The transverse-field Ising model on an 8-site fragment of the body-centred cubic lattice, at Γ = 3

With Pauli matrices on 8 sites, H = C − Γ Σ Xᵢ and C = Σ J ZᵢZⱼ over 12 bonds:
J = 1 on 3–5, 3–6, 4–5, 4–6
J = −1 on 1–3, 1–4, 2–3, 2–4, 5–7, 5–8, 6–7, 6–8
Bound the lowest energy E₀.

Bounds are rounded outwards (lower ones down, upper ones up), and the values g(b) are rounded down before they are summed. Errors come from the printed bounds.

C is least, −12, in 2 configurations, such as {1,2,3,4} down. So −12 − 8×3 = −36 ≤ E₀ ≤ −24, the energy with every X = 1. Give each site half of its bonds' energy, of size at most ½Σ|J|. Xᵢ anticommutes with that, so E₀ ≥ −4×√(3² + 1²) − 4×√(3² + 2²) ≥ −27.072.

No off-diagonal element is positive, so E₀ ≥ min Hψ/ψ over configurations, for any ψ > 0 (Barta). Take ψ = r^(C/2) with r = 0.8534. If flipping site i raises C by 2bᵢ, then Hψ/ψ = Σ g(bᵢ) with g(b) = −b/2 − 3×0.8534ᵇ, which is at least −3.592 at b = 4, −3.185 at 2, −3 at 0, −3.12 at −2, −3.657 at −4. The worst configuration at each value of C:
C | configurations | down spins of the worst | Hψ/ψ
−12 | 2 | {1,2,3,4} | 4g(4) + 4g(2) ≥ −27.108
−8 | 8 | {1,3,4} | 2g(4) + 5g(2) + g(−2) ≥ −26.229
−4 | 46 | {1,2,3} | g(4) + 4g(2) + 2g(0) + g(−4) ≥ −25.989
0 | 144 | {1,3,4,5} | g(4) + g(2) + 4g(0) + g(−2) + g(−4) ≥ −25.554
4 | 46 | {1,2} | 2g(2) + 2g(0) + 2g(−2) + 2g(−4) ≥ −25.924
8 | 8 | {1,3,4,5,6} | g(2) + 5g(−2) + 2g(−4) ≥ −26.099
12 | 2 | {3,4,5,6} | 4g(−2) + 4g(−4) ≥ −27.108
So Barta's bound is E₀ ≥ −27.108.

The eigenvector certifies −25.17682 ≤ E₀ ≤ −25.17681. It has mean X ≈ 0.93, and weight ≈ 0.076 on the 2 minima of C. Optimized Barta and Rayleigh bounds, with sizes counted after symmetry, and errors from that upper end relative to the 1.17681 that it gains below −24:
  log ψ ∝ C (1 parameter): −27.104 (164%) and −25.129 (4.1%)
  a weight per bond (2 parameters): −26.975 (153%) and −25.130 (4.0%)
  + ZᵢZⱼ at distance 2 (5 parameters): −25.506 (28%) and −25.1747 (0.18%)
  + all ZᵢZⱼ (6 parameters): −25.337 (14%) and −25.17592 (0.076%)
  + any function of each bᵢ (8 parameters): −25.235 (4.9%) and −25.17657 (0.020%)
Minimizing ⟨H⟩ subject only to ⟨O†O⟩ ≥ 0 needs no enumeration. It gives −25.250 (6.2%; 20 moments) with O spanned by 1 and single Paulis, −25.250 (6.2%; 30 moments) with bond ZZ too and −25.17766 (0.072%; 100 moments, 0.2 s) with all bond strings.

The two simple lower bounds at other fields, each retuned:
Γ | anticommutation ≥ | r | Barta ≥ | E₀ ≤
0.25 | −12.19 | 0.48 | −12.29 | −12.09
1 | −14.61 | 0.685 | −14.76 | −13.49
10 | −81.00 | 0.9515 | −81.01 | −80.30